Slowest relaxation of a stirred mixture of 4 species

N particles react by
2A ⇌ 2B, k = 2 forward, 2 back
2A ⇌ B + C, k = 2 forward, 2 back
2A ⇌ B + D, k = 2 forward, 1 back
A + B ⇌ 2B, k = 1 forward, 1 back
A + C ⇌ 2C, k = 1 forward, 1 back
B + D ⇌ 2D, k = 6 forward, 3 back
C + D ⇌ 2D, k = 4 forward, 2 back
at rates k·nn′/N, or k·n(n − 1)/N for like reactants. Bound the master equation's least nonzero decay rate Δ, over all compositions, as N → ∞.

All bounds are rounded outwards (lower ones down, upper ones up). The percentage width comes from the printed bounds.

Write dp/dt = −Hp/N. Detailed balance holds at A:B:C:D = 1:1:1:2, so H is similar to a sum of positive terms hᵢⱼ, one for each pair of particles. Two particles: H = [[12,0,−4,−2,−1,0,0], [0,1,−2,0,0,0,0], [−4,−1,6,0,0,0,0], [−4,0,0,2,0,0,0], [−4,0,0,0,7,0,−6], [0,0,0,0,0,4,−4], [0,0,0,0,−6,−4,10]] on AA,AB,BB,BC,BD,CD,DD; H = [[1,−2], [−1,2]] on AC,CC; and H = 0 on any other pair. So a pair term has norm at most 16.232.

Upper bounds. The fractions obey a′ = −12a² − ab − ac + 5b² + 4bc + 2bd + c², b′ = 8a² + ab − 5b² − 2bc − 7bd + 3d², c′ = 2a² + ac − 2bc − c² − 4cd + 2d², d′ = 2a² + 5bd + 4cd − 5d². Near an equilibrium, linear observables are eigenfunctions up to an error of order 1/√N, so each nonzero eigenvalue x of the linearized dynamics is at least Δ. Its matrix is minus the Jacobian. For example, by composition A:B:C:D,
1:1:1:2 has [[26,−17,−5,−2], [−17,25,2,−5], [−5,2,11,−4], [−4,−10,−8,11]]/5, x(25x³ − 365x² + 1485x − 1791) = 0, so Δ ≤ 2.3109.

Lower bounds. H² sums products of pair terms that coincide (≥ 0), share one particle (T) or are disjoint (R ≥ 0). If T + tR ≥ κH for n particles and some fixed t, averaging over the n-subsets of N particles gives T + tR(n − 3)/(N − 3) ≥ κH(N − 2)/(n − 2). For large N the left side is at most H², so Δ ≥ κ/(n − 2).

Lower bounds on Δ as n grows. Knabe's version uses only the n-particle gap ε and the pair term's norm, and the other columns are κ/(n − 2):
n | largest matrix | gap ε of H ≥ | Knabe (ε − 16.232)/(n − 2) | t = 0 | t = 1 | t = 100 | seconds
3 | 20 | 0.9112 | none | fails (≈ −4.9) | fails (≈ −4.9) | fails (≈ −4.9) | 0.02
4 | 35 | 2.043 | none | fails (≈ −2.7) | fails (≈ −1.8) | 1.39 | 0.03
5 | 56 | 3.31 | none | fails (≈ −1.6) | fails (≈ −0.44) | 2.265 | 0.03
7 | 120 | 6.632 | none | fails (≈ −0.49) | 0.639 | 2.295 | 0.06
10 | 286 | 13.74 | none | 0.106 | 1.24 | 2.3034 | 0.4

So 2.3034 ≤ Δ ≤ 2.3109, a width of 0.32% of the upper bound. A worst state (uncertified) at n = 10, t = 100 has mean composition 19:21:24:36%, against 20:20:20:40% for the best equilibrium above.